Foreseeing from small pieces where a 2-RDM bound needs help: 8 electrons in 8 orbitals of adenine with its N1–H12 bond stretched to 2.45 Å

Adenine (C₅H₅N₅, SMILES Nc1ncnc2[nH]cnc12, with its heavy atoms numbered from the left), with its N1–H12 bond stretched from 1.00 to 2.45 Å. Bond lengths in Å: N5–C6 1.33; C6–N7 1.36; N9–C10 1.37; C2–C10, C6–C10 1.41. We keep 8 electrons in 8 localized RHF/6-31G orbitals, and freeze the other 62. Filled in the mean field: 1 = σ(C6–N7), 2 = σ(N9–C10), 3 = σ(C6–C10), 4 = π(C2–C10–C6). Empty: 5 = π*(N5–C6–C10), 6 = σ*(C6–N7), 7 = σ*(N9–C10), 8 = σ*(C6–C10).

H = Σ h_pq E_pq + ½ Σ (pq|rs)(E_pq E_rs − δ_qr E_ps), where E_pq = a_p†a_q + b_p†b_q, and a and b annihilate up and down electrons. Our bounds are for this finite model, defined by these rounded integrals, with h_pq = h_qp, (pq|rs) = (qp|rs) = (rs|pq) and all others zero. Repulsion integrals under 15 were replaced by their mean field. All energies are in millihartree.
h11 = −3731, h22 = −3824, h33 = −4140, h44 = −3090, h55 = −2746, h66 = −2583, h77 = −2686, h88 = −2943, h12 = −30, h13 = −162, h16 = −209, h17 = −21, h18 = −130, h23 = −143, h26 = 21, h27 = 293, h28 = 99, h36 = −74, h37 = 66, h38 = 89, h45 = −41, h67 = 68, h68 = −93, h78 = −68
(11|11) = 784, (11|22) = 266, (11|33) = 417, (11|44) = 298, (11|55) = 432, (11|66) = 707, (11|77) = 263, (11|88) = 419, (22|22) = 768, (22|33) = 411, (22|44) = 398, (22|55) = 318, (22|66) = 266, (22|77) = 705, (22|88) = 428, (33|33) = 742, (33|44) = 457, (33|55) = 464, (33|66) = 452, (33|77) = 433, (33|88) = 666, (44|44) = 414, (44|55) = 362, (44|66) = 312, (44|77) = 407, (44|88) = 448, (55|55) = 448, (55|66) = 457, (55|77) = 327, (55|88) = 466, (66|66) = 697, (66|77) = 267, (66|88) = 456, (77|77) = 700, (77|88) = 453, (88|88) = 652
(15|15) = 17, (16|16) = 169, (18|18) = 15, (24|24) = 24, (27|27) = 173, (28|28) = 17, (34|34) = 45, (35|35) = 22, (36|36) = 21, (37|37) = 19, (38|38) = 151, (45|45) = 75, (47|47) = 18, (48|48) = 21, (56|56) = 30, (58|58) = 30, (68|68) = 26, (78|78) = 26
(11|13) = 18, (11|16) = −50, (11|17) = 21, (11|27) = −17, (11|28) = −19, (11|36) = 37, (11|38) = 88, (11|45) = −77, (11|68) = 17, (11|78) = 20, (22|18) = 19, (22|23) = 16, (22|26) = −21, (22|27) = 41, (22|37) = −33, (22|38) = −89, (22|45) = 76, (22|68) = 22, (33|16) = 88, (33|18) = 30, (33|27) = −89, (33|28) = −30, (33|68) = 18, (33|78) = 15, (44|16) = 42, (44|18) = 16, (44|27) = −69, (44|38) = −43, (44|45) = 43, (55|16) = 61, (55|27) = −46, (55|28) = −15, (55|38) = 50, (55|45) = −44, (66|17) = 18, (66|27) = −22, (66|28) = −21, (66|36) = 26, (66|38) = 105, (66|45) = −84, (66|78) = 20, (77|16) = 17, (77|18) = 20, (77|26) = −18, (77|27) = 27, (77|37) = −25, (77|38) = −101, (77|45) = 79, (77|68) = 21, (88|16) = 91, (88|18) = 23, (88|27) = −95, (88|28) = −21
(15|56) = 16, (16|38) = 38, (16|45) = −27, (18|68) = 17, (24|47) = −17, (24|57) = −15, (27|38) = 38, (27|45) = −32, (28|78) = −18, (34|58) = −32, (35|48) = −17, (36|68) = 20, (37|78) = −18, (38|45) = −81

We want to raise a lower bound on the energy E of the lowest singlet. In a large molecule, trying every condition would be too slow. Can small pieces of it, as in the method of increments, tell us which to add? The variational 2-RDM (two-electron reduced density matrix) lower bound, or bootstrap, is a semidefinite program. Its unknowns are the one- and two-body moments (expectation values), and it minimizes ⟨H⟩ under conditions that the true state meets. The moments that it finds, the minimizer, need not be those of any state. They can be taken real, and averaged over spin rotations and the changes of orbitals' signs that leave H unchanged. We start with the sum rules ⟨N⟩ = 8, ⟨E_pq N⟩ = 8⟨E_pq⟩ and ⟨S²⟩ = 0, and with ⟨O†O⟩ ≥ 0 for every O that removes two electrons (the P condition), adds two (Q) or moves one (G). At each step we try several further conditions, and keep the cheapest that gains at least two thirds as much as the best.

For orbital 1, say, α1 = a1†a1, β1 = b1†b1, α1′ = 1 − α1, n1 = E11, m1 = 2 − n1, S1 is its spin, and z1, s1 and d1 project on zero, single and double occupation. A configuration lists the number of electrons in each orbital. The upper bound comes from a truncated configuration-interaction (CI) trial state, here multireference CISD (up to two electrons moved from 22220000, 22111001 or 20220020), at −18069.547. Its main configurations, with their weights rounded down, are 22220000 97.1%, 22111001 0.56%, 20220020 0.53%, 02220200 0.47%, 22202000 0.43%, 22020002 0.34%. We build several such states with the help of full CI, which is affordable here, and pick one with a small error. Full CI also guides the search, by showing how much is left to gain. Numbers are computed in floating point unless they are called proved. Proved bounds are rounded outwards. Unproved energies and gains can be off by 1 in their last digit, as we round them so that they add up. Working uses the printed numbers, an expectation value given without working uses the unrounded moments, and a 0 may be a small number rounded.

We group each empty orbital with the filled one with which it has the largest exchange integral (pq|pq), which gives {1,6}, {2,7}, {3,8} and {4,5}. A piece is a few of these groups, with the other orbitals frozen at their mean-field occupations. P, Q and G are exact for two electrons or two holes, so the error starts with pairs of groups. We compare them with the lowest singlet of each such piece that has two to four empty orbitals.
piece | filled orbitals | largest integral that excites both | gap
{1,2,6,7} | σ(C6–N7) and σ(N9–C10) | none | 0.007
{1,3,6,8} | σ(C6–N7) and σ(C6–C10) | (16|38) = 38 | 0.388
{1,4,5,6} | σ(C6–N7) and π(C2–C10–C6) | (16|45) = −27 | 0.193
{2,3,7,8} | σ(N9–C10) and σ(C6–C10) | (27|38) = 38 | 0.404
{2,4,5,7} | σ(N9–C10) and π(C2–C10–C6) | (27|45) = −32 | 0.391
{3,4,5,8} | σ(C6–C10) and π(C2–C10–C6) | (38|45) = −81 | 0.430
If these errors simply added, the whole bound's would be 1.813.

Step 1. P, Q and G give −18073.028, which leaves a gap of 3.481. We show a few of the moments, rounded, in units of 10⁻⁴. We mostly pick ones that differ a lot from the trial state's, or that a test below depends on.
moment | meaning | trial state | minimizer
m1m4 | holes in σ(C6–N7) times holes in π(C2–C10–C6) | 6 | 86
m1n5 | holes in σ(C6–N7) times electrons in π*(N5–C6–C10) | 8 | 85
m1n6 | holes in σ(C6–N7) times electrons in σ*(C6–N7) | 205 | 231
m4n7 | holes in π(C2–C10–C6) times electrons in σ*(N9–C10) | 13 | 93
n5n7 | electrons in π*(N5–C6–C10) times electrons in σ*(N9–C10) | 10 | 80
E54² | a pair from π(C2–C10–C6) to π*(N5–C6–C10) | −1322 | −1446
E53E84 | electrons from σ(C6–C10) to π*(N5–C6–C10) and from π(C2–C10–C6) to σ*(C6–C10) | −307 | −235
Against the trial state, the minimizer changes the terms of H that move no electrons by +5.37. Among the others, it saves most on moving two electrons from σ(C6–C10) and π(C2–C10–C6) to π*(N5–C6–C10) and σ*(C6–C10) (−1.34), then a pair from π(C2–C10–C6) to π*(N5–C6–C10) (−0.93), then a pair from σ(C6–C10) to σ*(C6–N7) (−0.68).
With K = n5 + n6 + n7 + n8 electrons excited, ⟨K(K − 1)⟩/⟨K⟩ would be 1 for double excitations alone. It is 1.02 in the trial state and 1.96 in the minimizer, whose excitations come in larger bunches.

To find the numbered tests, we scan thousands of simple inequalities at the minimizer, and pick a few that it breaks, favouring short ones with a large estimated gain.

Erdahl's T2 condition is ⟨O†O + OO†⟩ ≥ 0 for any sum O of products of a creator followed by two annihilators. The three-body terms cancel.
(1) This tests a diagonal element of T2 on σ(C6–N7), π(C2–C10–C6) and σ*(C6–N7), with u = b4†a1a6, writing (u,v) for ⟨u†v + vu†⟩.
(u,u) = ⟨α1β4′α6 + α1′β4α6′⟩ = ⟨½ m1 − ¼ m1m4 − ¼ m1n6 + ¼ m4n6 + ⅓ S1·S4 + ⅓ S1·S6 + ⅓ S4·S6⟩ = ½(120) − ¼(86) − ¼(231) + ¼(53) + ⅓(4) + ⅓(−4) + ⅓(−5) ≈ −7.7, which is impossible. The trial state gives 1.

(2) An odd number of electrons in σ(C6–N7), π*(N5–C6–C10) and σ*(C6–N7) leaves a net spin. With Y = m1 − n5 − n6 + 1 and T = S1 + S5 + S6, Y + 2Tz is odd, so its square is at least 1, and averaging over rotations gives 3Y² + 4T² ≥ 3.
⟨Y²⟩ = ⟨1 + 3 m1 − n5 − n6 + 2 z1 + 2 d5 + 2 d6 − 2 m1n5 − 2 m1n6 + 2 n5n6⟩ = 10000 + 3(120) − 211 − 122 + 2(57) + 2(67) + 2(58) − 2(85) − 2(231) + 2(50) = 9859
⟨T²⟩ = ⟨¾ s1 + ¾ s5 + ¾ s6 + 2 S1·S5 + 2 S1·S6 + 2 S5·S6⟩ = ¾(6) + ¾(77) + ¾(7) + 2(−3) + 2(−4) + 2(2) = 57.5
⟨3Y² + 4T² − 3⟩ = 3(9859) + 4(57.5) − 30000 = −193, which is impossible. The trial state gives 12.2.

T1 is like T2, but for products of three annihilators. Braces limit O to some orbitals. Doublet or quartet limits O to that spin. We can ask that a few orbitals have a positive reduced density matrix, with only the electron numbers and spins that the other orbitals can complete. Its higher moments are new unknowns, shared with any other condition on those orbitals.
A condition's cost is its number of Lagrange multipliers: one for an equation or inequality, and r(r + 1)/2 for each spin block with r rows, which makes 6304 for P, Q and G. Its gain is the rise in the bound when we add it and solve again. Its gain in its piece is defined in the same way, for the piece made of its own orbitals, with the conditions kept so far that lie there.
condition | cost | gain in its piece | gain
T1 on {1,3,6,8} | 220 | 0.377 | 0.369
quartet T2 on {1,2,6,7} | 300 | 0.001 | 0.037
quartet T2 on {2,4,5,7} | 300 | 0.368 | 0.463
density matrix of {1,4,5,6} | 945 | 0.193 | 0.498
density matrix of {2,3,7,8} | 945 | 0.404 | 0.724
density matrix of {3,4,5,8} | 945 | 0.430 | 0.564
We keep the density matrix of {2,3,7,8}, and the gap falls to 2.757.

Step 2.
moment | meaning | trial state | minimizer
m1m4 | holes in σ(C6–N7) times holes in π(C2–C10–C6) | 6 | 90
m1n5 | holes in σ(C6–N7) times electrons in π*(N5–C6–C10) | 8 | 89
m1n6 | holes in σ(C6–N7) times electrons in σ*(C6–N7) | 205 | 233
m4n7 | holes in π(C2–C10–C6) times electrons in σ*(N9–C10) | 13 | 92
E83E54 | electrons from σ(C6–C10) to σ*(C6–C10) and from π(C2–C10–C6) to π*(N5–C6–C10) | 1434 | 1488
⟨K(K − 1)⟩/⟨K⟩ is 1.79, against 1.02 in the trial state.

The negative eigenvalues of the whole T1 matrix, over spin orbitals, add up to −939 in those units, with most weight on products of the orbitals 156 (8%), 247 (8%), 358 (4%) and 345 (4%). Those of T2 add up to −4020, led by 5†27 (3%), 4†16 (3%), 5†45 (2%) and 3†16 (2%).

(3) This tests the spins and occupations of σ(C6–N7), π*(N5–C6–C10) and σ*(C6–N7) with the T1 operators u = a1a5b6 and v = b1a5a6.
(u,u) = ⟨α1α5β6 + α1′α5′β6′⟩ = ⟨½ m1 − ¼ m1n5 − ¼ m1n6 + ¼ n5n6 + ⅓ S1·S5 − ⅓ S1·S6 − ⅓ S5·S6⟩ = ½(123) − ¼(89) − ¼(233) + ¼(55) + ⅓(−3) − ⅓(−4) − ⅓(2) ≈ −5.6, which is already impossible
(v,v) = ⟨β1α5α6 + β1′α5′α6′⟩ = ⟨½ m1 − ¼ m1n5 − ¼ m1n6 + ¼ n5n6 − ⅓ S1·S5 − ⅓ S1·S6 + ⅓ S5·S6⟩ = ½(123) − ¼(89) − ¼(233) + ¼(55) − ⅓(−3) − ⅓(−4) + ⅓(2) = −2.25, which is already impossible
(u,v) = ⟨−a1†b6†b1a6⟩ = ⟨⅔ S1·S6⟩ = ⅔(−4) ≈ −2.7
For O = u + v, (O,O) = −5.6 + (−2.25) + 2(−2.7) = −13.25, which is impossible. The trial state gives 1.

(4) An odd number of electrons in σ(N9–C10), π(C2–C10–C6) and σ*(N9–C10) leaves a net spin. With Y = m2 + m4 − n7 − 1 and T = S2 + S4 + S7, Y + 2Tz is odd, so 3Y² + 4T² ≥ 3.
⟨Y²⟩ = ⟨1 − m2 − m4 + 3 n7 + 2 z2 + 2 z4 + 2 d7 + 2 m2m4 − 2 m2n7 − 2 m4n7⟩ = 10000 − 131 − 206 + 3(134) + 2(58) + 2(67) + 2(61) + 2(50) − 2(246) − 2(92) = 9861
⟨T²⟩ = ⟨¾ s2 + ¾ s4 + ¾ s7 + 2 S2·S4 + 2 S2·S7 + 2 S4·S7⟩ = ¾(16) + ¾(73) + ¾(13) + 2(0) + 2(−10) + 2(−2) = 52.5
⟨3Y² + 4T² − 3⟩ = 3(9861) + 4(52.5) − 30000 = −207, which is impossible. The trial state gives 18.1.

condition | cost | gain in its piece | gain
T1 on {2,3,7,8} | 220 | 0.000 | 0.000
T1 on {2,4,5,7} | 220 | 0.368 | 0.238
quartet T2 on {1,4,5,6} | 300 | 0.176 | 0.330
quartet T2 on {3,4,5,8} | 300 | 0.279 | 0.288
density matrix of {1,2,6,7} | 945 | 0.007 | 0.097
density matrix of {1,3,6,8} | 945 | 0.388 | 0.654
density matrix of {3,4,5,8} | 945 | 0.430 | 0.511
T1 on {1,2,3,6,7,8} | 2695 | 0.439 | 0.532
We keep the density matrix of {1,3,6,8}, and the gap falls to 2.103.

Step 3.
moment | meaning | trial state | minimizer
m1m4 | holes in σ(C6–N7) times holes in π(C2–C10–C6) | 6 | 92
m1n6 | holes in σ(C6–N7) times electrons in σ*(C6–N7) | 205 | 218
m4n7 | holes in π(C2–C10–C6) times electrons in σ*(N9–C10) | 13 | 92
E54² | a pair from π(C2–C10–C6) to π*(N5–C6–C10) | −1322 | −1431
E53E84 | electrons from σ(C6–C10) to π*(N5–C6–C10) and from π(C2–C10–C6) to σ*(C6–C10) | −307 | −262
⟨K(K − 1)⟩/⟨K⟩ is 1.65, against 1.02 in the trial state.

(5) An odd number of electrons in σ(C6–N7), π(C2–C10–C6) and σ*(C6–N7) leaves a net spin. With Y = m1 − m4 − n6 + 1 and T = S1 − S4 + S6, Y + 2Tz is odd, so 3Y² + 4T² ≥ 3.
⟨Y²⟩ = ⟨1 + 3 m1 − m4 − n6 + 2 z1 + 2 z4 + 2 d6 − 2 m1m4 − 2 m1n6 + 2 m4n6⟩ = 10000 + 3(119) − 205 − 117 + 2(54) + 2(68) + 2(53) − 2(92) − 2(218) + 2(51) = 9867
⟨T²⟩ = ⟨¾ s1 + ¾ s4 + ¾ s6 − 2 S1·S4 + 2 S1·S6 − 2 S4·S6⟩ = ¾(12) + ¾(68) + ¾(12) − 2(6) + 2(−8) − 2(−6) = 53
⟨3Y² + 4T² − 3⟩ = 3(9867) + 4(53) − 30000 = −187, which is impossible. The trial state gives 26.

T2′ extends T2 by letting each of its two squares add its own single annihilators, on any of the same orbitals, to O.
From here on, if no candidate gains much, we also try T2′ on one or two pieces of three groups, which we pick by an estimate on the whole molecule.
condition | cost | gain in its piece | gain
T1 on {1,2,6,7} | 220 | 0.001 | 0.031
quartet T2 on {1,3,6,8} | 300 | 0.000 | 0.000
quartet T2 on {3,4,5,8} | 300 | 0.279 | 0.194
T1 on {1,2,3,6,7,8} | 2695 | 0.050 | 0.163
T1 on {1,2,4,5,6,7} | 2695 | 0.859 | 0.492
T1 on {2,3,4,5,7,8} | 2695 | 0.539 | 0.734
T2′ on {1,4,5,6} | 2928 | 0.193 | 0.231
T2′ on {2,4,5,7} | 2928 | 0.390 | 0.284
We keep T1 on {2,3,4,5,7,8}, and the gap falls to 1.369.

Step 4.
moment | meaning | trial state | minimizer
d6 | σ*(C6–N7) doubly occupied | 49 | 53
m1m4 | holes in σ(C6–N7) times holes in π(C2–C10–C6) | 6 | 68
m4n6 | holes in π(C2–C10–C6) times electrons in σ*(C6–N7) | 6 | 64
S5·S6 | spin correlation of π*(N5–C6–C10) and σ*(C6–N7) | 0 | 8
E53E84 | electrons from σ(C6–C10) to π*(N5–C6–C10) and from π(C2–C10–C6) to σ*(C6–C10) | −307 | −248
Against the trial state, the minimizer changes the terms of H that move no electrons by +3.21. Among the others, it saves most on moving two electrons from σ(C6–C10) and π(C2–C10–C6) to π*(N5–C6–C10) and σ*(C6–C10) (−0.79), then a pair from σ(C6–N7) to σ*(C6–N7) (−0.63), then a pair from σ(C6–C10) to σ*(C6–C10) (−0.34).
⟨K(K − 1)⟩/⟨K⟩ is 1.32, against 1.02 in the trial state.

The negative eigenvalues of T1 add up to −313, led by 156 (10%), 146 (8%), 456 (8%) and 127 (8%). Those of T2 add up to −1324, led by 5†16 (3%), 4†16 (3%), 6†56 (3%) and 1†15 (3%).

(6) W = S1·S6 − S5·S6 vanishes unless σ*(C6–N7) has an unpaired electron. If only orbital 1 has one too, W ≥ −¾, and if only 5 has, W ≥ −¼. If both have, W is 0 in the quartet and ±½√3 in the doublets. So, rounding down, W ≥ −⅞ s6.
⟨⅞ s6 + S1·S6 − S5·S6⟩ = ⅞(12) + (−8) − 8 = −5.5, which is impossible. The trial state gives 1.5.

condition | cost | gain in its piece | gain
T1 on {1,2,6,7} | 220 | 0.001 | 0.035
T1 on {1,3,6,8} | 220 | 0.000 | 0.000
T1 on {3,4,5,8} | 220 | 0.279 | 0.000
density matrix of {1,4,5,6} | 945 | 0.193 | 0.104
density matrix of {2,4,5,7} | 945 | 0.391 | 0.003
T1 on {1,2,4,5,6,7} | 2695 | 0.859 | 0.090
T2′ on {2,3,7,8} | 2928 | 0.000 | 0.000
quartet T2 on {1,2,4,5,6,7} | 4095 | 0.825 | 0.124
quartet T2 on {1,3,4,5,6,8} | 4095 | 0.453 | 0.192
quartet T2 on {2,3,4,5,7,8} | 4095 | 0.016 | 0.062
We keep quartet T2 on {1,3,4,5,6,8}, and the gap falls to 1.177.

Step 5.
moment | meaning | trial state | minimizer
m1n7 | holes in σ(C6–N7) times electrons in σ*(N9–C10) | 1 | 18
n6n7 | electrons in σ*(C6–N7) times electrons in σ*(N9–C10) | 1 | 19
E76 | an electron from σ*(C6–N7) to σ*(N9–C10) | −7 | −18
E61² | a pair from σ(C6–N7) to σ*(C6–N7) | −1379 | −1413
E53E84 | electrons from σ(C6–C10) to π*(N5–C6–C10) and from π(C2–C10–C6) to σ*(C6–C10) | −307 | −267
⟨K(K − 1)⟩/⟨K⟩ is 1.18, against 1.02 in the trial state.

(7) This tests the amplitude for moving an electron from σ*(C6–N7) to σ*(N9–C10) with the T2 operators u = b6†a2a6, v = b6†a2a7 and w = b1†a1a2.
(u,u) = ⟨α2α6β6′ + α2′α6′β6⟩ = ⟨½ n6 − d6 + ⅔ S2·S6⟩ = ½(116) − 52 + ⅔(−2) ≈ 4.7
(v,v) = ⟨α2β6′α7 + α2′β6α7′⟩ = ⟨½ n7 + ¼ m2n6 − ¼ m2n7 − ¼ n6n7 + ⅓ S2·S6 + ⅓ S2·S7 + ⅓ S6·S7⟩ = ½(133) + ¼(13) − ¼(241) − ¼(19) + ⅓(−2) + ⅓(−10) + ⅓(2) ≈ 1.4
(w,w) = ⟨α1β1′α2 + α1′β1α2′⟩ = ⟨½ m1 − z1 + ⅔ S1·S2⟩ = ½(117) − 52 + ⅔(2) ≈ 7.8
(u,v) = ⟨a7†a6 − a7†a6α2′ − a7†a6β6⟩ = ⟨½ E76 − ½ n6E76 − ⅙ E76m2 − ⅙ E72E26⟩ = ½(−18) − ½(−3) − ⅙(−6) − ⅙(−4) ≈ −5.8
(u,w) = ⟨a1†b6†b1a6⟩ = ⟨−⅔ S1·S6⟩ = −⅔(−8) ≈ 5.3
(v,w) = ⟨a7†b1†b6a1⟩ = ⟨−⅙ E76m1 + ⅓ E71E16⟩ = −⅙(−6) + ⅓(−5) ≈ −0.7
For O = 2u + 2v − w, (O,O) = 4(4.7) + 4(1.4) + 7.8 + 8(−5.8) − 4(5.3) − 4(−0.7) ≈ −33, which is impossible. The trial state gives 10.4.

condition | cost | gain in its piece | gain
T1 on {3,4,5,8} | 220 | 0.279 | 0.000
quartet T2 on {2,4,5,7} | 300 | 0.368 | 0.000
T1 on {1,2,3,6,7,8} | 2695 | 0.050 | 0.076
T2′ on {1,2,6,7} | 2928 | 0.007 | 0.077
T2′ on {1,3,6,8} | 2928 | 0.000 | 0.000
T2′ on {1,4,5,6} | 2928 | 0.193 | 0.000
T2′ on {2,3,7,8} | 2928 | 0.000 | 0.000
quartet T2 on {1,2,4,5,6,7} | 4095 | 0.825 | 0.082
T2′ on {1,2,3,6,7,8} | 30201 | 0.128 | 0.165
T2′ on {1,2,4,5,6,7} | 30201 | 0.966 | 0.097
T2′ on {1,3,4,5,6,8} | 30201 | 0.256 | 0.139
We keep T2′ on {1,2,3,6,7,8}, and the gap falls to 1.012.

Step 6.
moment | meaning | trial state | minimizer
m4 | holes in π(C2–C10–C6) | 176 | 188
n5 | electrons in π*(N5–C6–C10) | 176 | 189
m4n5 | holes in π(C2–C10–C6) times electrons in π*(N5–C6–C10) | 263 | 286
E61² | a pair from σ(C6–N7) to σ*(C6–N7) | −1379 | −1410
E53E84 | electrons from σ(C6–C10) to π*(N5–C6–C10) and from π(C2–C10–C6) to σ*(C6–C10) | −307 | −276

The negative eigenvalues of T1 add up to −29, led by 338 (6%), 457 (6%), 455 (5%) and 445 (5%). Those of T2 add up to −134, led by 5†45 (4%), 4†38 (4%), 5†38 (3%) and 4†45 (3%).

condition | cost | gain in its piece | gain
quartet T2 on {1,3,6,8} | 300 | 0.000 | 0.000
quartet T2 on {1,4,5,6} | 300 | 0.176 | 0.000
quartet T2 on {2,4,5,7} | 300 | 0.368 | 0.000
T1 on {1,2,3,6,7,8} | 2695 | 0.000 | 0.000
T2′ on {1,2,6,7} | 2928 | 0.007 | 0.000
T2′ on {2,3,7,8} | 2928 | 0.000 | 0.000
T2′ on {3,4,5,8} | 2928 | 0.404 | 0.001
quartet T2 on {1,2,4,5,6,7} | 4095 | 0.825 | 0.002
quartet T2 on {2,3,4,5,7,8} | 4095 | 0.016 | 0.016
T2′ on {1,3,4,5,6,8} | 30201 | 0.256 | 0.102
T2′ on {2,3,4,5,7,8} | 30201 | 0.255 | 0.117
The last addition has cut the gain of T1 on {1,2,3,6,7,8} from 0.076 to 0.000. We keep T2′ on {2,3,4,5,7,8}, and the gap falls to 0.895.

At none of the six steps did a condition with the largest gain in its piece also gain most in the whole. These six additions cost 69082. Leaving out each addition in turn would lose 0.001, 0.033, 0.000, 0.102, 0.145 and 0.117. So T1 on {2,3,4,5,7,8} could now be dropped. For comparison, P, Q and G would leave 0.979 with all of T1 at a cost of 15792, or 0.351 with all of T2′ at a cost of 164856.

For the conditions that we kept, the Lagrange multipliers write H as a constant plus terms with nonnegative expectation values (a sum-of-squares certificate, too long to print). Rounding them and the trial state, checking in exact arithmetic and rounding the result outwards proves −18070.442 ≤ E ≤ −18069.546.
Evaluating the certificate in the trial state shows where the remaining gap is, rounded so as to add up: 0.057 in P, 0.069 in Q, 0.464 in G, 0.004 in the density matrix of {2,3,7,8}, 0.030 in the density matrix of {1,3,6,8}, 0.050 in quartet T2 on {1,3,4,5,6,8}, 0.051 in T2′ on {1,2,3,6,7,8} and 0.170 in T2′ on {2,3,4,5,7,8}. The other condition has under 0.001. Full CI gives −18069.811, so 0.264 of the gap is the trial state's own error.